The band edge of a layered potential

(a) A particle on the line has H = −d²/dx² + V (ħ²/2m = 1). V is periodic, and each period has layers of widths w = (1/2, 1, 1/2, 1/2, 1/2) and heights h = (0, 2, 3, 16, 1). Enclose the bottom E₀ of the spectrum.
(b) As in (a), with h = (0, 2, 3, 16, 3).
(c) As in (a), with h = (0, 2, 3, 16, 8).

Bounds are rounded outwards (lower ones down, upper ones up), the free gap is rounded down, and the rank-one test's sum is rounded up. Percentages come from the rounded numbers as printed.

(a) The bottom belongs to a periodic function, and H ≥ V + W′ − W² for any W. The mean of V is μ = (2 + 3/2 + 8 + 1/2)/3 = 4, an upper bound. With W′ = μ − V, W passes the interfaces at 0, 2, 4, 9/2, −3/2, 0 plus a constant, so centring it gives E₀ ≥ 4 − 3² = −5, no better than min V.

On one period −d²/dx² ≥ Δ(1 − |1⟩⟨1|), with Δ ≤ 4π²/(Σw)², the free gap, and |1⟩ the normalized constant. By Cauchy–Schwarz, H ≥ E if E < Δ and Σw/(h + Δ − E) ≤ Σw/Δ. Here 4π²/9 > 13/3 = Δ, and E = 9/5 passes the rank-one test: 15/76 + 15/68 + 15/166 + 15/556 + 15/106 ≤ 0.677 ≤ 9/13. So E₀ ≥ 9/5 = 1.8.

For an upper bound let g be periodic with mean zero and g″ = V − μ, so that ∫Vg = −∫g′². At depth t in each layer, the first-order correction is
  g = 11/24 + 2t − 2t²: ∫g′² = 2/3, ∫g² = 623/1920
  g = 23/24 − t²: ∫g′² = 4/3, ∫g² = 1381/2880
  g = −1/24 − 2t − t²/2: ∫g′² = 61/24, ∫g² = 107/480
  g = −7/6 − 5t/2 + 6t²: ∫g′² = 13/8, ∫g² = 607/720
  g = −11/12 + 7t/2 − 3t²/2: ∫g′² = 31/8, ∫g² = 67/720
In all ∫g′² = 241/24, ∫g² = 3769/1920 and ∫(V − μ)g² = 2119/288. So 1 + (1/2)g gives E₀ ≤ 4 + (−241/32 + 2119/1152)/(3 + 3769/7680) = 2296/969 < 2.37.

So 1.80 ≤ E₀ ≤ 2.37, a gap of 34% of the depth below V's mean (1.70). Numerically (uncertified) E₀ ≈ 2.302. On the same scale the lower bounds −5.00 and 1.80 miss it by 430% and 30%, and the upper bounds 4.00 and 2.37 by 100% and 4.0%.

(b) The mean of V is μ = (2 + 3/2 + 8 + 3/2)/3 = 13/3, an upper bound. With W′ = μ − V, W passes the interfaces at 0, 13/6, 9/2, 31/6, −2/3, 0 plus a constant, so centring it gives E₀ ≥ 13/3 − (35/12)² = −601/144 > −4.18, no better than min V.

Here 4π²/9 > 13/3 = Δ, and E = 17/8 passes the rank-one test: 12/53 + 24/101 + 12/125 + 12/437 + 12/125 ≤ 0.6835 ≤ 9/13. So E₀ ≥ 17/8 > 2.12.

At depth t in each layer, the first-order correction is
  g = 23/72 + 29t/12 − 13t²/6: ∫g′² = 937/864, ∫g² = 3403/11520
  g = 71/72 + t/4 − 7t²/6: ∫g′² = 559/432, ∫g² = 5177/8640
  g = 5/72 − 25t/12 − 2t²/3: ∫g′² = 2539/864, ∫g² = 1091/5760
  g = −41/36 − 11t/4 + 35t²/6: ∫g′² = 1237/864, ∫g² = 6251/6912
  g = −19/18 + 37t/12 − 2t²/3: ∫g′² = 3283/864, ∫g² = 2363/17280
In all ∫g′² = 1519/144, ∫g² = 18361/8640 and ∫(V − μ)g² = 192791/25920. So 1 + (1/2)g gives E₀ ≤ 13/3 + (−1519/192 + 192791/103680)/(3 + 18361/34560) < 2.62.

So 2.12 ≤ E₀ ≤ 2.62, a gap of 28% of the depth below V's mean (1.76). Numerically (uncertified) E₀ ≈ 2.569. On the same scale the lower bounds −4.18 and 2.12 miss it by 383% and 26%, and the upper bounds 4.34 and 2.62 by 101% and 2.9%.

(c) The mean of V is μ = (2 + 3/2 + 8 + 4)/3 = 31/6, an upper bound. With W′ = μ − V, W passes the interfaces at 0, 31/12, 23/4, 41/6, 17/12, 0 plus a constant, so centring it gives E₀ ≥ 31/6 − (41/12)² = −937/144 > −6.507, no better than min V.

Here 4π²/9 > 13/3 = Δ, and E = 7/3 passes the rank-one test: 1/4 + 1/4 + 1/10 + 1/36 + 1/20 ≤ 0.678 ≤ 9/13. So E₀ ≥ 7/3 > 2.333.

At depth t in each layer, the first-order correction is
  g = −1/36 + 83t/24 − 31t²/12: ∫g′² = 9073/3456, ∫g² = 11207/46080
  g = 19/18 + 7t/8 − 19t²/12: ∫g′² = 2311/1728, ∫g² = 79/80
  g = 25/72 − 55t/24 − 13t²/12: ∫g′² = 14041/3456, ∫g² = 6163/46080
  g = −77/72 − 27t/8 + 65t²/12: ∫g′² = 4993/3456, ∫g² = 29809/27648
  g = −101/72 + 49t/24 + 17t²/12: ∫g′² = 13357/3456, ∫g² = 52379/138240
In all ∫g′² = 7681/576, ∫g² = 195023/69120 and ∫(V − μ)g² = 418877/51840. So 1 + (1/2)g gives E₀ ≤ 31/6 + (−7681/768 + 418877/207360)/(3 + 195023/276480) < 3.013.

So 2.333 ≤ E₀ ≤ 3.013, a gap of 31% of the depth below V's mean (2.21). Numerically (uncertified) E₀ ≈ 2.9604. On the same scale the lower bounds −6.507 and 2.333 miss it by 428% and 28%, and the upper bounds 5.167 and 3.013 by 100% and 2.4%.